The one-dimensional soft-Coulomb model of [He–H–H–He]²⁺

Four electrons on a continuous line repel by w(r) = 1/√(r² + 0.25), in atomic units. Fixed nuclei of charges 2, 1, 1 and 2 at x = −4.5, −1.5, 1.5 and 4.5 attract each with v(x) = −2/√((x + 4.5)² + 0.25) − 1/√((x + 1.5)² + 0.25) − 1/√((x − 1.5)² + 0.25) − 2/√((x − 4.5)² + 0.25). E is the lowest singlet, and E′ the lowest triplet. Nuclear repulsion is not included.

Bounds, including those on v, orbital energies and Onsager's cost, are rounded outwards (lower ones down, upper ones up). Gaps and the percentage recovered come from the printed numbers.

Cutting the line at ±10 with Neumann conditions can only lower E, and v ≥ −0.705 outside. With one, two, three or four electrons out there, their repulsion dropped and the rest bounded as below, the energy is at least −8.856 − 0.705 = −9.561, −6.721 − 2 × 0.705 = −8.131, −3.418 − 3 × 0.705 = −5.533 or −4 × 0.705 = −2.820. So a lower bound for |x| < 10 holds on the whole line, up to −9.561.

At the nuclei, v(1.5) = −2/√36.25 − 1/√9.25 − 2 − 2/√9.25 = −3.319 and v(4.5) = −2/√81.25 − 1/√36.25 − 1/√9.25 − 4 = −4.717. Inside the cuts, orbitals 1 to 7 have energies of at least −3.418, −3.418, −2.617, −2.487, −1.918, −1.787, −1.424. Dropping w gives E ≥ −2 × 3.418 − 2 × 3.418 = −13.672.

Onsager: w is positive definite, so the four electrons with countercharges 1.1, 0.4, 0.4 and 1.1 at −4.5, −1.5, 1.5 and 4.5 have energy ≥ 0, self-terms included. In place of their repulsion, v becomes −0.9/√((x + 4.5)² + 0.25) − 0.6/√((x + 1.5)² + 0.25) − 0.6/√((x − 1.5)² + 0.25) − 0.9/√((x − 4.5)² + 0.25), at a cost of ½(4 + 1.1² + 0.4² + 0.4² + 1.1²)w(0) + 1.04w(3) + 0.88w(6) + 1.21w(9) ≤ 7.363. The new levels inside the cuts give E ≥ −2 × 1.495 − 2 × 1.478 − 7.363 = −13.309, recovering 12% of w's effect (about 2.94).

A preliminary trial state gives E ≤ −10.71. Bazley's inequality w ≥ P[P(w + c)⁻¹P]⁻¹P − c holds for any projection P and shift c > 0. If P keeps the orbital products with energy under the cutoff −10.71 + 6c, all others stay at or above −10.71, and a finite matrix gives the bound. Projected singly, the pairs in the orbitals (1,1,2,2), even or odd under exchange, would trade means for harmonic means:
pair | number | ⟨w⟩ | 1/⟨1/(w + 0.05)⟩ − 0.05
(1,1) even | 1 | 0.738 | 0.238
(1,2) odd | 3 | 0.738 − 0.624 ≈ 0.114 | 0.113
(1,2) even | 1 | 0.738 + 0.624 ≈ 1.362 | 1.169
(2,2) even | 1 | 0.738 | 0.238
First order is about −13.672 + 0.738 + 3 × 0.114 + 1.362 + 0.738 ≈ −10.492. The cutoff −10.41 keeps 84 singlets and gives −10.844. The best trial state's main configurations in the first eight orbitals have these uncertified weights.
orbitals | energy | in that matrix's lowest state | in the best trial state
(1,1,2,2) | −2 × 3.418 − 2 × 3.418 = −13.672 | 0.6455 | 0.4867
(1,2,2,3) | −3.418 − 2 × 3.418 − 2.617 = −12.871 | 0.2203 | 0.2986
(1,1,2,4) | −2 × 3.418 − 3.418 − 2.487 = −12.741 | 0.0975 | 0.1307
(1,2,3,4) | −3.418 − 3.418 − 2.617 − 2.487 = −11.940 | 0.0115 | 0.0323
(1,1,3,3) | −2 × 3.418 − 2 × 2.617 = −12.070 | 0.0025 | 0.0064
(1,2,2,7) | −3.418 − 2 × 3.418 − 1.424 = −11.678 | 0.0045 | 0.0048
(2,2,4,4) | −2 × 3.418 − 2 × 2.487 = −11.810 | 0.0022 | 0.0047
all others | – | 0.0160 | 0.0358

Rayleigh–Ritz with walls at ±10 gives upper bounds, and gaps are relative to w's effect, 2.94.
c | cutoff | Neumann states | lower | upper | gap | time
0.05 | −10.41 | 84 | −10.85 | −10.70 | 5.1% | 50 ms
0.2 | −9.51 | 206 | −10.801 | −10.725 | 2.6% | 90 ms
0.5 | −7.71 | 809 | −10.767 | −10.735 | 1.1% | 0.36 s
At the fixed cutoff −9.51, c = 0.01 gives −10.820, c = 0.1 gives −10.810, c = 0.2 gives −10.801 and c = 0.22 gives only the omitted states' −9.51 − 6 × 0.22 = −10.83. Altogether −10.767 ≤ E ≤ −10.735.

The same method encloses the other state.
state | bound without w (inside the cuts) | main orbitals and weight | lower | upper | minus E
lowest triplet | −12.871 | (1,1,2,3), 69% | −10.639 | −10.614 | [0.096, 0.153]

Moving the four nuclei gives:
spacings | nuclear repulsion | that plus E | E′ − E
2, 2, 2 | 5w(2) + 4w(4) + 4w(6) = 4.0820 | [−8.287, −8.261] | [0.253, 0.316]
2.5, 2.5, 2.5 | 5w(2.5) + 4w(5) + 4w(7.5) = 3.2893 | [−8.125, −8.096] | [0.144, 0.213]
3, 3, 3 | 5w(3) + 4w(6) + 4w(9) = 2.7521 | [−8.015, −7.982] | [0.096, 0.153]
3.5, 3.5, 3.5 | 5w(3.5) + 4w(7) + 4w(10.5) = 2.3647 | [−7.977, −7.911] | [0.038, 0.155]
4.5, 4.5, 4.5 | 5w(4.5) + 4w(9) + 4w(13.5) = 1.8442 | [−7.963, −7.880] | [0.021, 0.162]